Three lower bounds compared for a quartic-plus-sextic potential in four dimensions

(a) A particle in four dimensions has H = −∇² + V with V = r⁶/5 + r⁴/4 (ħ²/2m = 1). E₀ is its lowest energy. Bound E₀ by a solvable potential, by a factorization and by Temple's inequality.
(b) As in (a), with V = 2r⁶ + r⁴/4.

Bounds are rounded outwards (lower ones down, upper ones up), and energy variances are rounded up. Gaps, percentages and ratios of misses come from the rounded numbers as printed.

(a) The ground state has no node, so work among radial states. Here ∇²ψ = ψ″ + 3ψ′/r, with weight r³.

The harmonic potential V₀ = 9r²/4 has levels eₙ = (3/2)(4n + 4). Since
  V − V₀ + 13/6 = r⁶/5 + r⁴/4 − 9r²/4 + 13/6 = (r² − 3/2)²(r²/5 + 23/35) + (27/140)(r² − 17/9)² ≥ 0
min–max gives E₀ ≥ 6 − 13/6 = 23/6.

For real W(r), integrating ‖ψ′ + Wψ‖² by parts gives H = A†A + U, with A = d/dr + W and U = V + div W − W², where div W = W′ + 3W/r (it is enough to treat ψ that vanish near r = 0). As A†A ≥ 0, E₀ ≥ inf U, and a number lies under U if the difference can be written with no negative term. With W = br³ + ar, U = (1/5 − b²)r⁶ + (1/4 − 2ab)r⁴ + (6b − a²)r² + 4a, and inf U is largest near a = 1.16 and b = 0.288. For W = 3r³/10 + 29r/25,
  div W = 9r²/5 + 116/25 and W² = 9r⁶/100 + 87r⁴/125 + 841r²/625
  U = 11r⁶/100 − 223r⁴/500 + 284r²/625 + 116/25
  U − 116/25 = 11r⁶/100 − 223r⁴/500 + 284r²/625 = (11/100)r²(r² − 223/110)² + 51r²/22000 ≥ 0
so E₀ ≥ 116/25 = 4.64.

Let E₁ be the next level in this sector. The harmonic potential V₀ = 4r² has levels eₙ = 2(4n + 4). Since
  V − V₀ + 11/2 = r⁶/5 + r⁴/4 − 4r² + 11/2 = (r² − 2)²(r²/5 + 3/20) + (9/10)(r² − 7/3)² ≥ 0
min–max gives E₁ ≥ 16 − 11/2 = 21/2. If E₁ ≥ ρ, then (H − E₀)(H − ρ) ≥ 0, so a state of mean energy η < ρ and variance σ² gives Temple's bounds η − σ²/(ρ − η) ≤ E₀ ≤ η.

For ψ = φ = e^(−r²), (H − 8)ψ = (r⁶/5 + r⁴/4 − 4r²)φ. Averaging over the normalized φ², ⟨rⁿ⁺²⟩/⟨rⁿ⟩ = (n + 4)/4, so ⟨r²⟩ = 1, ⟨r⁴⟩ = 3/2, ⟨r⁶⟩ = 3, ⟨r⁸⟩ = 15/2, ⟨r¹⁰⟩ = 45/2 and ⟨r¹²⟩ = 315/4. Then
  (ψ, (H − 8)ψ) = ⟨r⁶/5 + r⁴/4 − 4r²⟩ = 3/5 + 3/8 − 4 = −121/40
  ‖(H − 8)ψ‖² = ⟨r¹²/25 + r¹⁰/10 − 123r⁸/80 − 2r⁶ + 16r⁴⟩ = 63/20 + 9/4 − 369/32 − 6 + 24 = 1899/160
so η = 8 − 121/40 = 199/40 and σ² = 1899/160 − (121/40)² = 4349/1600. Thus E₀ ≥ 199/40 − (4349/1600)/(21/2 − 199/40) = 3963/884 > 4.48.

So 4.64 ≤ E₀ ≤ 4.98, a gap of 7.2% of the zero-point energy. Numerically (uncertified) E₀ ≈ 4.751. On the same scale the lower bounds 3.83, 4.64 and 4.48 miss it by 19%, 2.3% and 5.7%, and the upper by 4.8%. Here the factorization comes 0.271/0.111 ≈ 2.4 times closer than Temple's inequality.

(b) The harmonic potential V₀ = 4r² has levels eₙ = 2(4n + 4). Since
  V − V₀ + 17/8 = 2r⁶ + r⁴/4 − 4r² + 17/8 = (r² − 3/4)²(2r² + 87/28) + (1/7)(r² − 13/8)² ≥ 0
min–max gives E₀ ≥ 8 − 17/8 = 47/8.

With W = kr³ + br² + ar, U = (2 − k²)r⁶ − 2bkr⁵ + (−2ak − b² + 1/4)r⁴ − 2abr³ + (6k − a²)r² + 5br + 4a, and inf U is largest near a = 2.19, b = −0.857 and k = 1.40. For W = 7r³/5 − 21r²/25 + 109r/50,
  div W = 42r²/5 − 21r/5 + 218/25 and W² = 49r⁶/25 − 294r⁵/125 + 4256r⁴/625 − 2289r³/625 + 11881r²/2500
  U = r⁶/25 + 294r⁵/125 − 16399r⁴/2500 + 2289r³/625 + 9119r²/2500 − 21r/5 + 218/25
  U − 61/8 = (r − 6/5)²[(r − 2/3)²(r²/25 + 938r/375 + 27527/48000) + 2(r − 1/2)² + 49r/13500 + 299/54000] + 89r⁴/48000 + 601r³/450000 ≥ 0
so E₀ ≥ 61/8 = 7.625.

The harmonic potential V₀ = 9r² has levels eₙ = 3(4n + 4). Since
  V − V₀ + 7 = 2r⁶ + r⁴/4 − 9r² + 7 = (r² − 6/5)²(2r² + 83/20) + (9/10)(r² − 16/15)² ≥ 0
min–max gives E₁ ≥ 24 − 7 = 17.

For ψ = (1 + r²)φ with φ = e^(−2r²), (H − 8)ψ = (2r⁸ + 9r⁶/4 − 63r⁴/4 + 8r²)φ. Averaging over the normalized φ², ⟨rⁿ⁺²⟩/⟨rⁿ⟩ = (n + 4)/8, so ⟨r²⟩ = 1/2, ⟨r⁴⟩ = 3/8, ⟨r⁶⟩ = 3/8, ⟨r⁸⟩ = 15/32, ⟨r¹⁰⟩ = 45/64, ⟨r¹²⟩ = 315/256, ⟨r¹⁴⟩ = 315/128 and ⟨r¹⁶⟩ = 2835/512. Then
  ‖ψ‖² = ⟨r⁴ + 2r² + 1⟩ = 3/8 + 1 + 1 = 19/8
  (ψ, (H − 8)ψ) = ⟨2r¹⁰ + 17r⁸/4 − 27r⁶/2 − 31r⁴/4 + 8r²⟩ = 45/32 + 255/128 − 81/16 − 93/32 + 4 = −73/128
  ‖(H − 8)ψ‖² = ⟨4r¹⁶ + 9r¹⁴ − 927r¹²/16 − 311r¹⁰/8 + 4545r⁸/16 − 252r⁶ + 64r⁴⟩ = 2835/128 + 2835/128 − 292005/4096 − 13995/512 + 68175/512 − 189/2 + 24 = 34107/4096
so η = 8 + (−73/128)/(19/8) = 2359/304 and σ² = (34107/4096)/(19/8) − (73/304)² < 3.45. Thus E₀ ≥ 2359/304 − 3.45/(17 − 2359/304) > 7.386.

So 7.625 ≤ E₀ ≤ 7.760, a gap of 1.8% of the zero-point energy. Numerically (uncertified) E₀ ≈ 7.6735. On the same scale the lower bounds 5.875, 7.625 and 7.386 miss it by 23%, 0.63% and 3.7%, and the upper by 1.1%. Here the factorization comes 0.2875/0.0485 ≈ 5.9 times closer than Temple's inequality.